Ground-state bootstrap of three coupled Kerr oscillators with one-photon driving

Bosonic modes a, b and c have, with no cut-off on the number of quanta,
  H = a†²a² − a†a − 2(a† + a) + b†²b² − b†b − 2(b† + b) + c†²c² − c†c − 2(c† + c) − (a†b† + ab) − (b†c† + bc).
Bound its lowest eigenvalue E₀ on both sides.

Bounds, including derived ones, are rounded outwards (lower ones down, upper ones up). Widths and growth factors come from the printed numbers, and keep two significant digits.

Means are taken in a ground state, averaged over (a, c) → (c, a) and complex conjugation, so they are real. The equations of motion are
  [a, H] = 2a†a² − a − b† − 2
  [b, H] = 2b†b² − a† − b − c† − 2
  [c, H] = 2c†c² − b† − c − 2
Stationarity, ⟨[O, H]⟩ = 0, gives
  O = a: 2⟨a†a²⟩ − ⟨a⟩ − ⟨b⟩ − 2 = 0
  O = b: 2⟨b†b²⟩ − ⟨a⟩ − ⟨b⟩ − ⟨c⟩ − 2 = 0
  O = a²: 4⟨a†a³⟩ − 2⟨b†a⟩ − 4⟨a⟩ = 0
  O = a†b: −2⟨a†b†a²⟩ + 2⟨b†²ab⟩ − ⟨a²⟩ − ⟨ac⟩ + ⟨b²⟩ − 2⟨a⟩ + 2⟨b⟩ = 0
  O = ab: 2⟨a†a²b⟩ + 2⟨b†ab²⟩ − ⟨a†a⟩ − 2⟨ab⟩ − ⟨c†a⟩ − ⟨b†b⟩ − 2⟨a⟩ − 2⟨b⟩ − 1 = 0
No operator lowers the ground energy, so ⟨O†[H, O]⟩ ≥ 0:
  O = a: −2⟨a†²a²⟩ + ⟨a†a⟩ + ⟨ab⟩ + 2⟨a⟩ ≥ 0
  O = a†: 2⟨a†²a²⟩ + 3⟨a†a⟩ − ⟨ab⟩ − 2⟨a⟩ − 1 ≥ 0
  O = b: −2⟨b†²b²⟩ + ⟨ab⟩ + ⟨b†b⟩ + ⟨bc⟩ + 2⟨b⟩ ≥ 0
  O = b†: 2⟨b†²b²⟩ − ⟨ab⟩ + 3⟨b†b⟩ − ⟨bc⟩ − 2⟨b⟩ − 1 ≥ 0
  O = a†a: ⟨ab⟩ + 2⟨a⟩ ≥ 0
  O = a†b: 2⟨a†²b†a²b⟩ − 2⟨a†b†²ab²⟩ + ⟨a†a²b⟩ + 4⟨a†b†ab⟩ + ⟨a†abc⟩ − ⟨b†ab²⟩ − 2⟨b†²b²⟩ + 2⟨a†ab⟩ − 2⟨b†ab⟩ + 2⟨ab⟩ + ⟨bc⟩ + 2⟨b⟩ ≥ 0

By themselves, squares O†O with O above degree 2 add nothing, since their leading terms can't cancel. They count in the rows that impose both ⟨O†O⟩ ≥ 0 and ⟨O†[H, O]⟩ ≥ 0. The table has the least and greatest ⟨H⟩ that the constraints allow, for all O up to a degree, from exactly checked semidefinite duals. The width between them is relative to 2.24, the best upper bound's gain over the best coherent state, whose energy is about −19.117.

constraints | free moments | lower | upper | width | seconds
squares only | 64 | −21.3597 | none | — | 0.08
both, degree 2 | 110 | −21.3597 | −19.86 | 0.67 | 0.4
both, degree 3 | 410 | −21.3547832 | −21.35449 | 1.3×10⁻⁴ | 34

A trial state with 18 oscillator states a mode gives E₀ ≤ −21.3547770. With constraints left out at degree 3, each bound's distance from the opposite end of the best interval, [−21.3547832, −21.3547770], grows by the factor in brackets:

restriction | lower | upper
O above degree 2 only annihilates | −21.3583 (×570) | −21.20 (×530)
O above degree 2 has at most one creation operator | −21.3563 (×250) | −21.334 (×71)
no O above degree 2 mixes modes | −21.35532 (×88) | −21.330 (×85)
⟨O†[H, O]⟩ ≥ 0 only to degree 2, stationarity kept | −21.35516 (×62) | −21.3459 (×30)
⟨O†O⟩ only to degree 2 | −21.3580 (×520) | −21.311 (×150)

With ⟨H⟩ at most the trial state's energy, the constraints bound other means, beside uncertified values.

mean of | certified at degree 3 | an optimum with squares only
a†a | [2.03519, 2.03522] | 2.04
b†b | [2.35653, 2.35655] | 2.36
a†²a² | [3.08533, 3.08538] | 3.08
a† + a | [2.72973, 2.72975] | 2.73
a†² + a² | [2.99898, 2.99901] | 2.99
a†b + b†a | [3.84023, 3.84027] | 3.84
a†b† + ab | [4.32917, 4.32920] | 4.33
a†b†ab | [5.04010, 5.04015] | 5.04

The best coherent state, rounded to a = 1.3, b = 1.5 and c = 1.3, gives E₀ ≤ −19.055. The ratio ⟨a†²a²⟩/⟨a†a⟩² is in [0.7448, 0.7450], so the number distribution is narrower than Poisson's. The variance of a + a† is in [0.6178, 0.6181], below the vacuum's 1. The covariance of a†a and b†b is positive, in [0.24400, 0.24417].